Counting the bound states of a Morse-like well

A particle on the line has H = −d²/dx² + V with V = 4e^(−3x) − 2e^(−2x) − 2e^(−x) (ħ²/2m = 1). How many levels E₀ < E₁ < … lie below the continuum? Also enclose the highest of them.

Bounds are rounded outwards (lower ones down, upper ones up). Gaps and percentages come from the rounded numbers as printed.

Put y = e^(−x) > 0, so that y′ = −y and V = 4y³ − 2y² − 2y. The continuum starts at 0, which is also the min–max value of any level that doesn't exist.

The Morse potential V₀ = 4y² − 6y has levels eₙ = −(1 − n)² for n < 1, and a continuum from 0. Since
  V − V₀ = 4y³ − 6y² + 4y = 4y(y − 1)² + 2y² ≥ 0
min–max gives E₁ ≥ 0. So there is at most one level.

Take ψ = φ = √y·e^(−9y/4), so that ψ′/φ = 9y/4 − 1/2. Averaging over the normalized φ², ⟨yⁿ⁺¹⟩/⟨yⁿ⟩ = 2(n + 1)/9, so ⟨y⟩ = 2/9, ⟨y²⟩ = 8/81 and ⟨y³⟩ = 16/243. Then
  kinetic = ⟨81y²/16 − 9y/4 + 1/4⟩ = 1/2 − 1/2 + 1/4 = 1/4
  potential = ⟨4y³ − 2y² − 2y⟩ = 64/243 − 16/81 − 4/9 = −92/243
and E₀ ≤ 1/4 − 92/243 = −125/972 < −0.128. That is below 0, so the count is exactly one.

For real W(x), integrating ‖ψ′ + Wψ‖² by parts gives H = A†A + U, with A = d/dx + W and U = V + W′ − W². As A†A ≥ 0, E₀ ≥ inf U, and a number lies under U if the difference can be written with no negative term. With W = by + a, U = 4y³ − (b² + 2)y² − (2ab + b + 2)y − a², and inf U is largest near a = 0.528 and b = −1.69. For W = 11/20 − 17y/10,
  W′ = 17y/10 and W² = 289y²/100 − 187y/100 + 121/400
  U = 4y³ − 489y²/100 + 157y/100 − 121/400
  U + 121/400 = 4y³ − 489y²/100 + 157y/100 = 4y(y − 5/8)² + 11y²/100 + 3y/400 ≥ 0
so E₀ ≥ −121/400 > −0.303.

So −0.303 ≤ E₀ ≤ −0.128, a gap of 127% of its binding energy. Numerically (uncertified) E₀ ≈ −0.1381. On the same scale the lower bound misses it by 119%, and the upper by 7.3%.